TM gap above band 4 of a square photonic crystal of round rods, with plane group p4gm

Light in the plane of an infinite crystal obeys −∇²E = (2πν)² εE, for the field perpendicular to the plane, where ν is 1 over the vacuum wavelength. The cell is spanned by perpendicular vectors of length 1. With centres in fractional coordinates, ε = 16 in discs of radius 0.03 centred at (0, 0) and (1/2, 1/2); ε = 16 in discs of radius 0.07 centred at (0.2, 0.7), (0.3, 0.2), (0.7, 0.8) and (0.8, 0.3); and ε = 1 elsewhere. Bound max ν₄(k) and min ν₅(k) over the Brillouin zone.

Bounds, including that on |k|, are rounded outwards (lower ones down, upper ones up). So are the percentages that bound gap/midgap, which come from the printed bounds on ν.

Wave vectors are listed in the reciprocal basis, so exp(2πi G·r) is periodic for integers G = (h, j), and |G|² = h² + j². The discs fill f = 2×π×0.03² ≈ 0.005655 and 4×π×0.07² ≈ 0.061575 of the cell. So ε has mean 2.008 and Fourier coefficients 15 × Σ f F S, where F = 2J₁(x)/x at x = 2π|G| × radius, and S is the mean of exp(−2πi G·r) over the centres. These are the first few, with each entry calculated from unrounded values:

G | G² | x | F | S | coefficient
(1, 0) | 1 | 0.19, 0.44 | 0.996, 0.976 | 0, 0 | 0
(1, 1) | 2 | 0.27, 0.62 | 0.991, 0.952 | 1, −0.095 | 0.00007
(2, 0) | 4 | 0.38, 0.88 | 0.982, 0.906 | 1, −0.809 | −0.594
(2, 1) | 5 | 0.42, 0.98 | 0.978, 0.884 | 0, 0.559 | 0.456
(2, 2) | 8 | 0.53, 1.24 | 0.965, 0.819 | 1, 0.655 | 0.577
(3, 0) | 9 | 0.57, 1.32 | 0.961, 0.798 | 0, 0 | 0
(3, 1) | 10 | 0.60, 1.39 | 0.956, 0.777 | 1, 0.25 | 0.261

Write [g] for a function's matrix in the kept plane waves. Ritz's method, with [ε], gives upper bounds. By Cauchy–Schwarz, multiplication by a positive g is at least the operator that is [1/g]⁻¹ on those waves and 0 on the rest. Apply that to g = c − ε, with a constant c > 16. The omitted waves then decouple and see ε = c. So replacing [ε] by c − [1/g]⁻¹ gives lower bounds, so long as each omitted wave has |k + G|² ≥ cν².

Symmetry and time reversal leave 1/8 of the zone, a triangle with corners Γ = (0, 0), X = (1/2, 0) and M = (1/2, 1/2). There |k| ≤ 0.708, so c = (least omitted |G| − 0.708)²/0.94², rounded down, serves up to ν = 0.94. Where a coarse search puts the edges:

waves | next G² | c | ν₄ at (1/8, 0) | ν₅ at Γ | time
13 | 5 | 2.64 | ≤ 0.657, no lower bound | ≤ 0.841, no lower bound | 4 ms
45 | 16 | 12.2 | ≤ 0.602, no lower bound | ≤ 0.824, no lower bound | 7 ms
137 | 45 | 40.7 | [0.569, 0.587] | [0.762, 0.813] | 37 ms
349 | 113 | 111 | [0.5817, 0.5858] | [0.7961, 0.8046] | 0.3 s

With 349 waves, the symmetry points and corners have:

k | vacuum ν² | ν₄ | ν₅
Γ | 0, 1 (×4) | [0.581, 0.586] | [0.796, 0.805]
X | 1/4 (×2), 5/4 (×4) | [0.561, 0.566] | [0.861, 0.871]
M | 1/2 (×4), 5/2 (×8) | [0.452, 0.457] | [0.864, 0.873]

The quadratic form is convex in k. So on a triangle, the top Ritz value in the centre's four lowest states is greatest at a corner, and bounds ν₄ from above. Five triangles give ν₄ ≤ 0.592:

corners | its ν there
Γ, (1/4, 0), (1/8, 1/8) | 0.592, 0.590, 0.589
(1/8, 1/8), (1/4, 0), (1/4, 1/4) | 0.588, 0.590, 0.580
(1/4, 0), X, (1/4, 1/4) | 0.590, 0.581, 0.582
(1/4, 1/4), X, (1/2, 1/4) | 0.577, 0.592, 0.542
(1/4, 1/4), (1/2, 1/4), M | 0.591, 0.541, 0.475

For ν₅, take the lower-bound form, replace it by its tangent in k at the centre, and add a large penalty, of rank four, on its own four lowest states there. The least eigenvalue is then at most ν₅², and concave in k, so it's least at a corner. Five triangles give ν₅ ≥ 0.789:

corners | its ν there
Γ, (1/8, 0), (1/8, 1/8) | 0.789, 0.799, 0.801
(1/8, 0), (1/4, 0), (1/8, 1/8) | 0.799, 0.812, 0.801
(1/8, 1/8), (1/4, 0), (1/4, 1/4) | 0.803, 0.806, 0.824
(1/4, 0), X, (1/4, 1/4) | 0.810, 0.847, 0.812
(1/4, 1/4), X, M | 0.822, 0.828, 0.834

Now bisect the worst cell repeatedly, each half keeping its parent's bound if that is better.

triangles | max ν₄ ≤ | min ν₅ ≥ | gap/midgap ≥ | time
1 + 1 | 0.642 | 0.717 | 11.0% | 93 ms
5 + 5 | 0.592 | 0.789 | 28.5% | 0.6 s
20 + 20 | 0.588 | 0.796 | 30.0% | 2.3 s
80 + 20 | 0.586 | 0.796 | 30.3% | 3.6 s

So 0.586 < ν < 0.796 has no TM mode. Conversely ν₄ ≥ 0.5817 at (1/8, 0) and ν₅ ≤ 0.8046 at Γ, which encloses both edges and limits the ratio to 32.2%. Before rounding, the cutoff's uncertainty in those two levels makes up nearly all of the enclosures' combined width. The Ritz states of ν₄ at Γ and ν₅ at Γ hold 88% and 44% of their electric energy where ε = 16.

TE modes fill this gap: band 2 runs from below 0.472 at X to above 0.873 at Γ.

With 145 waves and other sizes:

radius | max ν₄ | min ν₅
0.015, 0.055 | [0.636, 0.685] | [0.893, 0.942]
0.025, 0.065 | [0.583, 0.616] | [0.785, 0.860]
0.035, 0.075 | [0.538, 0.563] | [0.694, 0.762]
0.045, 0.085 | [0.500, 0.522] | [0.621, 0.671]

Raising ε anywhere lowers every frequency, so 0.616 < ν < 0.694 stays free of TM modes even if each radius errs independently by up to 0.005.